Casimir inequalities for a spin-(½, ½, 2, 1, 1) Heisenberg strip with five sites, one hexagon and one pendant spin per cell

Each cell n ∈ ℤ has spins aₙ, bₙ, cₙ, dₙ and fₙ of lengths ½, ½, 2, 1 and 1 (ħ = 1), and

H = Σₙ [aₙ·bₙ + aₙ·dₙ + fₙ·aₙ₊₁ + bₙ·cₙ + bₙ·fₙ + dₙ·bₙ₊₁].

Bound the ground-state energy per cell, e, in exact rationals by adding angular momenta.

Bounds and percentage ranges are rounded outwards (lower ends down, upper ends up), but a fraction's decimal after ≈ is rounded to the nearest. The gap and percentages come from the printed bounds.

Averaged over n, let x = ⟨aₙ·bₙ⟩, y = ⟨aₙ·dₙ + fₙ·aₙ₊₁⟩/2, z = ⟨bₙ·cₙ⟩ and u = ⟨bₙ·fₙ + dₙ·bₙ₊₁⟩/2, so that e = x + 2y + z + 2u. A block here is two groups of spins, with one coupling inside each and one between them. The pairs in a group of total length A add up to [A(A + 1) − Σs(s + 1)]/2, and groups of lengths A ≥ B have a scalar product in [−B(A + 1), AB]. A block's lowest level, averaged over its images under the lattice's symmetries, is a linear inequality on the means, and a linear program combines these.

Single bonds give x ≥ −3/4, y ≥ −1, z ≥ −3/2 and u ≥ −1, so e ≥ −3/4 − 2 − 3/2 − 2 = −25/4 = −6.25.

Blocks of three spins:
- a₂·(f₁ + b₂) ≥ −½×(3/2 + 1), so x + y ≥ −5/4 (the last optimum had −7/4).
- a₂·(f₁ + d₂) ≥ −½×(2 + 1), so y ≥ −3/4 (was −1).
- b₁·(c₁ + f₁) ≥ −½×(3 + 1), so z + u ≥ −2 (was −5/2).
- b₂·(d₁ + f₂) ≥ −½×(2 + 1), so u ≥ −3/4 (was −1).
Then e = (x + y) + y + (z + u) + u ≥ −5/4 − 3/4 − 2 − 3/4 = −19/4 = −4.75. An optimal point is x = −1/2, y = −3/4, z = −5/4, u = −3/4.

Blocks of four spins:
- a₂·(f₁ + b₂ + d₂) ≥ −½×(5/2 + 1), so x + 2y ≥ −7/4 (was −2).
- b₂·(d₁ + c₂ + f₂) ≥ −½×(4 + 1), so z + 2u ≥ −5/2 (was −11/4).
Then e = (x + 2y) + (z + 2u) ≥ −7/4 − 5/2 = −17/4 = −4.25. An optimal point is x = −1/4, y = −3/4, z = −3/2, u = −1/2. Such blocks of five or six gain nothing in x, y, z and u alone.

All two-group blocks of up to six among seven consecutive spins (ordered a₁, b₁, c₁, d₁, f₁, a₂, …), with 21 unknowns, stay at −17/4.

From above, take products of blocks in which two groups at full length are coupled to their least total spin. The projection theorem gives the moments, and a bond between blocks has their product. Periods of 1 and 2 cells were searched.
- Single spins, repeated every two cells: point a₁, c₁, f₁, b₂, d₂ up and b₁, d₁, a₂, c₂, f₂ down. Then x = −1/4, y = −1/2, z = −1 and u = −1/2, so e ≤ −13/4 = −3.25.
- Pairs: nothing lower was found.
- Up to five spins, repeated every two cells: couple d₁ + a₂ + c₂ + f₂ (spin 9/2) with b₂ to total spin 4, pointing down, so that, for example, ⟨a₂·b₂⟩ = −11/36, ⟨b₂·c₂⟩ = −11/9, ⟨d₁·b₂⟩ = −11/18, ⟨aᶻ₂⟩ = −22/45, ⟨cᶻ₂⟩ = −88/45, ⟨dᶻ₁⟩ = −44/45 and ⟨bᶻ₂⟩ = 2/5; likewise d₂ + a₃ + c₃ + f₃ with b₃, pointing up. Then x = −11/36, y = −968/2025, z = −11/9 and u = −11/18, so e ≤ −30019/8100 ≈ −3.7060.

Numerically, locally translation-invariant density matrices on 8 spins certify e ≥ −4.182 (2 s for the best cluster tried), and a matrix-product state of bond dimension 32 certifies e ≤ −4.102 (2 s). The gap between the rational bounds −17/4 and −30019/8100 is 0.544, about 13% of |e| ≈ 4.102. By the numerical bounds, the rational lower bound's own error is 12 to 28% of that gap.

The matrix-product state has x = −0.227, y = −0.723, z = −1.256 and u = −0.586 (uncertified). Its excess over −17/4, which includes its own error, is the sum of each inequality's slack times its multiplier:

inequality | slack | multiplier | product
x + 2y ≥ −7/4 | 0.077 | 1 | 0.077
z + 2u ≥ −5/2 | 0.072 | 1 | 0.072

These products, from the rounded means, add up to 0.149.

With coupling J on the u bonds, e = x + 2y + z + 2Ju. The inequalities above give:

J | optimal x, y, z, u | e ≥
0 to 1 | −1/4, −3/4, −3/2, −1/2 | −13/4 − J
1 to 4 | −1/4, −3/4, −1, −3/4 | −11/4 − (3/2)J